Zero-point isotope shift between ¹¹⁸Sn¹⁹F and ¹²⁰Sn¹⁹F

The ²Π state of ¹¹⁸Sn¹⁹F, not rotating and with electron spin ignored, is modelled in cm⁻¹ on the whole line by

H = −2.977562 d²/dx² + V, V = 29520y² − 100y³ + 3100y⁴ − 600y⁵, y = 1 − e⁻ˣ < 1.

Here x = 1.7(r − 1.943) for a bond length r in Å, and the reduced mass 16.36189 u gives the kinetic coefficient K = 2.977562. V was fitted to CCSD(T)/def2-TZVPP energies from 1.75 to 2.31 Å (rms error 3 cm⁻¹ about its unrounded minimum) and made to keep a single well outside that range; the rounded numbers define H.

For ¹²⁰Sn¹⁹F (reduced mass 16.39986 u) V is the same and K = 2.970669. With E(K) the lowest eigenvalue, bound Δ = E(2.977562) − E(2.970669), and the rms spread of r in ¹¹⁸Sn¹⁹F. All claims are about this model, not about experiment.

Bounds, including derived ones and any figure marked "at least", are rounded outwards (lower ones down, upper ones up). Percentages of Δ come from the printed bounds, and ⟨V⟩ is the printed upper bound less the kinetic energy.

Sturm's theorem gives V ≥ 29550(y − 9×10⁻⁶)² − 0.08, a Morse curve, so at each K used below

E(K) ≥ 0.999991√(29550K) − K/4 − 0.08.

This is 295.798 for ¹¹⁸Sn¹⁹F and 295.457 for ¹²⁰Sn¹⁹F. The state exp(−px − be⁻ˣ) has kinetic energy Kp/2. For ¹¹⁸Sn¹⁹F, p = 99.2 and b = 99.7 give 147.687075 and ⟨V⟩ ≈ 148.275113, so E ≤ 295.962188, with energy variance 0.2474. For ¹²⁰Sn¹⁹F, p = 99.3 and b = 99.8 give 147.493716 and ⟨V⟩ ≈ 148.126310, so E ≤ 295.620026, with energy variance 0.2682. From V ≥ 29600y² − 1, the next levels are at least 882.9 and 881.9. Temple's inequality subtracts 0.2474/586.94 and 0.2682/586.28, leaving the lower bounds 295.961766 and 295.619567.

Subtracting gives 0.17 ≤ Δ ≤ 0.51 with the Morse bound. But H is linear in K, so E(K) is concave, and the slope Δ/0.006893 lies between those of chords reaching a distance h further out on either side, to fictitious masses. Errors in E are then multiplied by 0.006893/h, while curvature costs more as h grows. With h = 0.1, the Morse formula gives E(3.077562) ≥ 300.713 and E(2.870669) ≥ 290.452, so

(300.713 − 295.962188)/0.1 ≤ Δ/0.006893 ≤ (295.620026 − 290.452)/0.1, or 0.327 ≤ Δ ≤ 0.357.

The table repeats this with three grades of bound on E, each also calculated at the fictitious masses. The last multiplies the trial state by a sextic in y (5 ms per mass), which gives [295.9620514, 295.9620515] and [295.6198744, 295.6198745] for the two real ones.

Δ from | Morse | Temple | Temple, 7 functions
subtraction | [0.17, 0.51] | [0.34174, 0.34263] | [0.3421769, 0.3421771]
h = 1 | [0.315, 0.379] | [0.317, 0.378] | [0.317, 0.378]
h = 0.4 | [0.327, 0.358] | [0.331, 0.355] | [0.331, 0.355]
h = 0.1 | [0.327, 0.357] | [0.3391, 0.3454] | [0.3391, 0.3454]
h = 0.03 | [0.303, 0.381] | [0.3410, 0.3434] | [0.3411, 0.3433]
h = 0.006 | [0.15, 0.53] | [0.3413, 0.3431] | [0.34180, 0.34255]

With the Morse bound, chords at h = 0.1 narrow the width from 99% of Δ to 8.8%. With Temple's, subtraction (0.26% of Δ) beats the best chords (0.53%, at h = 0.006). With 7 functions, subtraction (5.8×10⁻⁵% of Δ) beats the best chords (0.22%, at h = 0.006). The table's best ends give 0.3421769 ≤ Δ ≤ 0.3421771 cm⁻¹. The harmonic rule √29520·(√2.977562 − √2.970669) = 0.343366 is too high by at least 0.0011; less the Morse term 0.006893/4 it is 0.341643, too low by at least 0.00053.

The slope dE/dK is ⟨−d²/dx²⟩. Chords to K = 2.977562 ± 0.003, with 11 functions, put it between 49.5998 and 49.625, so Heisenberg's inequality gives Var x ≥ 1/(4·49.625). In the other direction, the sum rule Σₙ(Eₙ − E₀)|x₀ₙ|² = 2.977562 gives Var x ≤ 2.977562/(E₁ − E₀). From V ≥ 29700y² − 4, E₂ ≥ 1464, and Lehmann's method with 10 functions proves E₁ − E₀ ≥ 587.89. Dividing by the scale 1.7 Å⁻¹, the rms spread of r in ¹¹⁸Sn¹⁹F lies in [4.175, 4.187] pm. A grid solution has 4.181 pm, with 0.51% of the sum rule beyond n = 1 (both uncertified). The harmonic value 4.16843 pm is too low by at least 0.0065 pm.

Gaps and ratios use the printed bounds unless stated. Intermediate decimals and uncertified values are each rounded from full precision.